29 free fermions in a floor plan of eight rectangles

· A B ·
C D · ·
E F G H

The lettered columns are 1, 1, 1 and 2 wide, and the rows, from the top, 1, 1 and 1 high. Spinless fermions fill the lowest 29 levels λₙ of the continuum −∇² in their union, which has hard walls. Bound each level and the total energy. Which level is sin πx sin πy?

Bounds are rounded outwards (lower ones down, upper ones up). Gaps and percentages come from the printed bounds.

With area 9, the Li–Yau bound on the sum is 2π×29²/9 ≥ 587.1. Cutting the region into rectangles, and freeing each side that isn't entirely wall, lowers every level. A rectangle's levels are π² times the sum of (half-waves/length)² along x and y:

piece | size | hard on | levels/π²
AB | 2×1 | left, right, top | (1/2)² + (1/2)² = 1/2; 1 + (1/2)² = 5/4; (1/2)² + (3/2)² = 5/2; (3/2)² + (1/2)² = 5/2; 1 + (3/2)² = 13/4; 2² + (1/2)² = 17/4; (3/2)² + (3/2)² = 9/2; too high: 2² + (3/2)² = 25/4
CDEF | 2×2 | left, bottom | (1/4)² + (1/4)² = 1/8; (1/4)² + (3/4)² = 5/8; (3/4)² + (1/4)² = 5/8; (3/4)² + (3/4)² = 9/8; (1/4)² + (5/4)² = 13/8; (5/4)² + (1/4)² = 13/8; (3/4)² + (5/4)² = 17/8; (5/4)² + (3/4)² = 17/8; (1/4)² + (7/4)² = 25/8; (5/4)² + (5/4)² = 25/8; (7/4)² + (1/4)² = 25/8; (3/4)² + (7/4)² = 29/8; (7/4)² + (3/4)² = 29/8; (5/4)² + (7/4)² = 37/8; (7/4)² + (5/4)² = 37/8; too high: (1/4)² + (9/4)² = 41/8
GH | 3×1 | right, bottom, top | (1/6)² + 1 = 37/36; (1/2)² + 1 = 5/4; (5/6)² + 1 = 61/36; (7/6)² + 1 = 85/36; (3/2)² + 1 = 13/4; (1/6)² + 2² = 145/36; (1/2)² + 2² = 17/4; (11/6)² + 1 = 157/36; too high: (5/6)² + 2² = 169/36

Hard partitions raise every level:

piece | size | levels/π²
AB | 2×1 | (1/2)² + 1 = 5/4; 1 + 1 = 2; (3/2)² + 1 = 13/4; (1/2)² + 2² = 17/4; 1 + 2² = 5; 2² + 1 = 5; too high: (3/2)² + 2² = 25/4
CDEF | 2×2 | (1/2)² + (1/2)² = 1/2; (1/2)² + 1 = 5/4; 1 + (1/2)² = 5/4; 1 + 1 = 2; (1/2)² + (3/2)² = 5/2; (3/2)² + (1/2)² = 5/2; 1 + (3/2)² = 13/4; (3/2)² + 1 = 13/4; (1/2)² + 2² = 17/4; 2² + (1/2)² = 17/4; (3/2)² + (3/2)² = 9/2; 1 + 2² = 5; 2² + 1 = 5; too high: (3/2)² + 2² = 25/4
GH | 3×1 | (1/3)² + 1 = 10/9; (2/3)² + 1 = 13/9; 1 + 1 = 2; (4/3)² + 1 = 25/9; (5/3)² + 1 = 34/9; (1/3)² + 2² = 37/9; (2/3)² + 2² = 40/9; 1 + 2² = 5; 2² + 1 = 5; (4/3)² + 2² = 52/9; too high: (7/3)² + 1 = 58/9

Crouzeix–Raviart levels μₙ on triangles of diameter at most h give 1/λₙ ≤ 1/μₙ + (0.1893h)² (Liu). This proves λ₃₄ ≥ 60.7, which lets the Lehmann–Goerisch method turn 33 piecewise polynomial Ritz functions into lower bounds. Level by level, there are four lower bounds and two upper ones:

n | ≥ cut | ≥ enclosing 5×3 box | ≥ Liu | ≥ Lehmann | ≤ Ritz | ≤ partitioned
1 | 1.23 | 1.49 | 4.45 | 4.47104 | 4.47105 | 4.94
2 | 4.93 | 2.67 | 9.05 | 9.11725 | 9.11728 | 10.97
3 | 6.16 | 4.64 | 9.93 | 9.97077 | 9.97079 | 12.34
4 | 6.16 | 4.78 | 11.17 | 11.21656 | 11.21657 | 12.34
5 | 10.14 | 5.96 | 12.09 | 12.14913 | 12.14915 | 12.34
6 | 11.10 | 7.41 | 13.61 | 13.66060 | 13.66061 | 14.26
7 | 12.33 | 7.93 | 16.23 | 16.31313 | 16.31314 | 19.74
8 | 12.33 | 10.26 | 17.17 | 17.25634 | 17.25635 | 19.74
9 | 16.03 | 10.70 | 19.63 | 19.73920 | 19.73921 | 19.74
10 | 16.03 | 10.96 | 21.83 | 21.96550 | 21.96552 | 24.68
11 | 16.72 | 11.44 | 22.95 | 23.13021 | 23.13025 | 24.68
12 | 20.97 | 13.42 | 25.53 | 25.69682 | 25.69684 | 27.42
13 | 20.97 | 14.25 | 27.99 | 28.20342 | 28.20344 | 32.08
14 | 23.30 | 15.30 | 29.36 | 29.60550 | 29.60554 | 32.08
15 | 24.67 | 16.18 | 30.67 | 30.96084 | 30.96089 | 32.08
16 | 24.67 | 17.94 | 33.70 | 34.03266 | 34.03274 | 37.29
17 | 30.84 | 18.59 | 34.22 | 34.56092 | 34.56101 | 40.58
18 | 30.84 | 19.12 | 38.36 | 38.82757 | 38.82780 | 41.95
19 | 30.84 | 19.73 | 38.98 | 39.38038 | 39.38064 | 41.95
20 | 32.07 | 20.44 | 40.10 | 40.52992 | 40.53014 | 41.95
21 | 32.07 | 21.09 | 41.33 | 41.80431 | 41.80454 | 43.87
22 | 35.77 | 23.73 | 43.14 | 43.63342 | 43.63373 | 44.42
23 | 35.77 | 23.86 | 43.66 | 44.13138 | 44.13178 | 49.35
24 | 39.75 | 24.08 | 44.50 | 44.99903 | 44.99936 | 49.35
25 | 41.94 | 26.36 | 46.24 | 46.77951 | 46.78002 | 49.35
26 | 41.94 | 27.41 | 47.37 | 47.95536 | 47.95576 | 49.35
27 | 43.04 | 27.81 | 48.73 | 49.34715 | 49.34810 | 49.35
28 | 44.41 | 28.99 | 48.74 | 49.34770 | 49.34824 | 49.35
29 | 45.64 | 29.21 | 52.38 | 53.14334 | 53.14458 | 57.03

Below, bracketing sums the cut and partitioned columns, and the finer Liu row and the last row sum theirs. The other rows are separate runs. Rows with a polynomial degree use Lehmann–Goerisch and Ritz, on meshes that are plain or graded towards the re-entrant corners. Liu's totals are compared with the last upper bound.

method | size | total ≥ | total ≤ | gap/upper | time
bracketing | 3 and 3 pieces | 712 | 945 | 25% | –
Liu, h = 0.28 | 780 edges | 764.2 | – | 13% | 0.2 s
Liu, h = 0.070 | 12912 edges | 873.1 | – | 1.0% | 3.8 s
degree 2 | 237 functions | no bound, as Ritz value 33 is 63.04 | 907.7 | – | 20 ms
degree 3 | 559 functions | 870 | 885 | 1.7% | 80 ms
degree 3, graded | 865 functions | 873 | 884 | 1.2% | 0.2 s
degree 5, graded | 3351 functions | 881.9289 | 881.9351 | 0.00070% | 0.7 s

The function sin πx sin πy vanishes on every grid line, so 2π² = 19.739… is an exact level. Only the enclosure of λ₉ contains it, so it is that level, and simple. It has 9 nodal domains, which is all that Courant's theorem allows.